Weighted Anderson clusters for the spin-(3/2, ½, ½) Heisenberg chain with pendant triangles

Each cell n ∈ ℤ has spins aₙ, bₙ and cₙ of lengths 3/2, ½ and ½ (ħ = 1), and

H = Σₙ [aₙ·aₙ₊₁ + 0.5 (aₙ·bₙ + aₙ·cₙ + bₙ·cₙ)].

Bound the ground-state energy per cell, e, by sharing each coupling among its copies in a finite cluster, equally and then optimally.

Gaps come from the printed, rounded bounds. A tiny safety margin can put a bound just below a level that is a round number.

If the translates of K add up to H, then e is at least K's lowest level. All bounds are verified and rounded outwards. On the consecutive sites a₁, b₁, c₁, a₂ (written a₁…a₂), equal shares give

K = a₁·a₂ + (1/2) (a₁·b₁ + a₁·c₁ + b₁·c₁).

For total spin 1, with a₁ + b₁ and a₁ + b₁ + c₁ of lengths (1, ½), (1, 3/2), (2, 3/2) or (2, 5/2), the matrix is [[−77/24, −5√5/12, −5√3/12, 0], [−5√5/12, −8/3, 11√15/120, −3√15/20], [−5√3/12, 11√15/120, −57/20, −9/20], [0, −3√15/20, −9/20, −91/40]]. The sectors of K begin at −4.125 for total spin 0 (2 multiplets), −4.152 for 1 (4), −2.637 for 2 (4), −0.231 for 3 (3) and 3.125 for 4 (1). So e ≥ −4.152.

On a₁…a₃, equal shares give

K = (1/2) (a₁·a₂ + a₂·a₃) + (1/4) (a₁·b₁ + a₂·b₂ + a₁·c₁ + a₂·c₂ + b₁·c₁ + b₂·c₂).

The lowest sectors of K begin at −3.657 for total spin ½ (29 multiplets), −3.6991 for 3/2 (46), −3.442 for 5/2 (45) and −2.898 for 7/2 (32). So e ≥ −3.700.

The lowest multiplet has ⟨a₁·a₂⟩ = −2.78 and ⟨a₂·a₃⟩ = −2.99; ⟨a₁·b₁⟩ = −1.09 and ⟨a₂·b₂⟩ = −0.79; ⟨a₁·c₁⟩ = −1.09 and ⟨a₂·c₂⟩ = −0.79. To first order, moving part of a positive coupling to a copy with a higher mean raises the level. Optimizing and rounding gives

K = 0.5 a₁·a₂ + 0.5 a₂·a₃ + 0.5 a₂·b₂ + 0.5 a₂·c₂ + 0.5 b₂·c₂.

The lowest sectors of K begin at −3.375 for total spin ½, −3.62500 for 3/2, −3.62500 for 5/2 and −3.62500 for 7/2. So e ≥ −3.62501. These shares leave b₁ and c₁ out altogether.

Matrix-product states of bond dimension χ give e ≤ −3.349 (χ = 2), −3.422 (χ = 4), −3.441 (χ = 8), −3.447 (χ = 16) and −3.449 (χ = 32 to 48). For 10 of the 18 clusters tried, picked by their results, the table has the lower bound with equal shares, that level's total spin, and the bound with optimized shares. A gap is the distance to −3.449 as a fraction of |e| ≈ 3.449.

cluster | spins | states | equal shares | total spin | gap | optimized | gap | time
a₁…a₂ | 4 | 64 | −4.152 | 1 | 20% | −4.152 | 20% | 0.02 s
c₁…a₃ | 5 | 128 | −4.152 | degenerate | 20% | −4.152 | 20% | 0.01 s
a₁…c₂ | 6 | 256 | −4.152 | 0 | 20% | −4.152 | 20% | 0.02 s
b₁…b₃ | 7 | 512 | −4.455 | ½ | 29% | −4.152 | 20% | 0.05 s
c₁…c₃ | 7 | 512 | −4.152 | ½ | 20% | −4.152 | 20% | 0.02 s
a₁…a₃ | 7 | 1024 | −3.700 | 3/2 | 7.3% | −3.62501 | 5.1% | 0.07 s
c₁…a₄ | 8 | 2048 | −3.700 | degenerate | 7.3% | −3.62501 | 5.1% | 0.2 s
a₁…c₃ | 9 | 4096 | −3.722 | ½ | 7.9% | −3.62501 | 5.1% | 0.8 s
a₁…a₄ | 10 | 16384 | −3.647 | 1 | 5.7% | −3.591 | 4.1% | 1 s
b₁…c₄ | 11 | 16384 | −3.847 | ½ | 12% | −3.62501 | 5.1% | 32 s

So −3.591 ≤ e ≤ −3.449. The lower bound comes from the row a₁…a₄, whose shares are listed below. Optimized, a₁…a₃ already beats the −3.647 of ten spins with equal shares. The cluster b₁…b₃, which cuts a₁·a₂, a₁·b₁, a₁·c₁ on the left and a₃·a₄, a₃·c₃, b₃·c₃ on the right, leaves an optimized gap of 0.703, which is 4.0 times the 0.17601 of a₁…a₃, which cuts a₀·a₁ on the left and a₃·a₄, a₃·b₃, a₃·c₃ on the right. On a₁…a₃ optimizing gains 0.07499. With the rest kept equal, reweighting aₙ·aₙ₊₁ alone recovers 9% of the unrounded gain; aₙ·bₙ, aₙ·cₙ and bₙ·cₙ alone, over 99.9% (separate gains need not add up).

On a₁…a₄, the rounded shares below, listed from left to right, prove e ≥ −3.591. At the optimum, some state of the lowest level gives all copies of a term one mean. The means are uncertified.

term | copies' means at equal shares | new shares | common mean at the optimum | trial state
aₙ·aₙ₊₁ | −2.91, −2.53, −3.09 | 0.3, 0.47, 0.23 | −2.804 | −2.667
aₙ·bₙ | −1.04, −0.91, −0.83 | 0.06, 0.24, 0.2 | −0.911 | −0.908
aₙ·cₙ | −1.04, −0.91, −0.83 | 0.06, 0.24, 0.2 | −0.911 | −0.908
bₙ·cₙ | 0.25, 0.25, 0.25 | 0, 0.29, 0.21 | 0.250 | 0.250

Periodic rings have the uncertified energies per cell −2.4613 for 3 cells (above [−3.591, −3.449]) and −3.5531 for 4 (inside).

With coupling J on aₙ·bₙ, aₙ·cₙ and bₙ·cₙ, the cluster a₁…a₃ has these rounded best shares. The upper bounds use χ ≤ 16.

J | equal-share bound | shares of aₙ·aₙ₊₁ | aₙ·bₙ | aₙ·cₙ | bₙ·cₙ | e ≥ | e ≤
0.25 | −3.322 | 0.5, 0.5 | 0, 0.25 | 0, 0.25 | 0, 0.25 | −3.255 | −3.085
0.75 | −4.124 | 0.5, 0.5 | 0, 0.75 | 0, 0.75 | 0, 0.75 | −4.055 | −3.859
1 | −4.577 | 0.5, 0.5 | 0.1, 0.9 | 0.1, 0.9 | 0.2, 0.8 | −4.506 | −4.303
1.5 | −5.541 | 0.5, 0.5 | 0.25, 1.25 | 0.25, 1.25 | 0, 1.5 | −5.473 | −5.257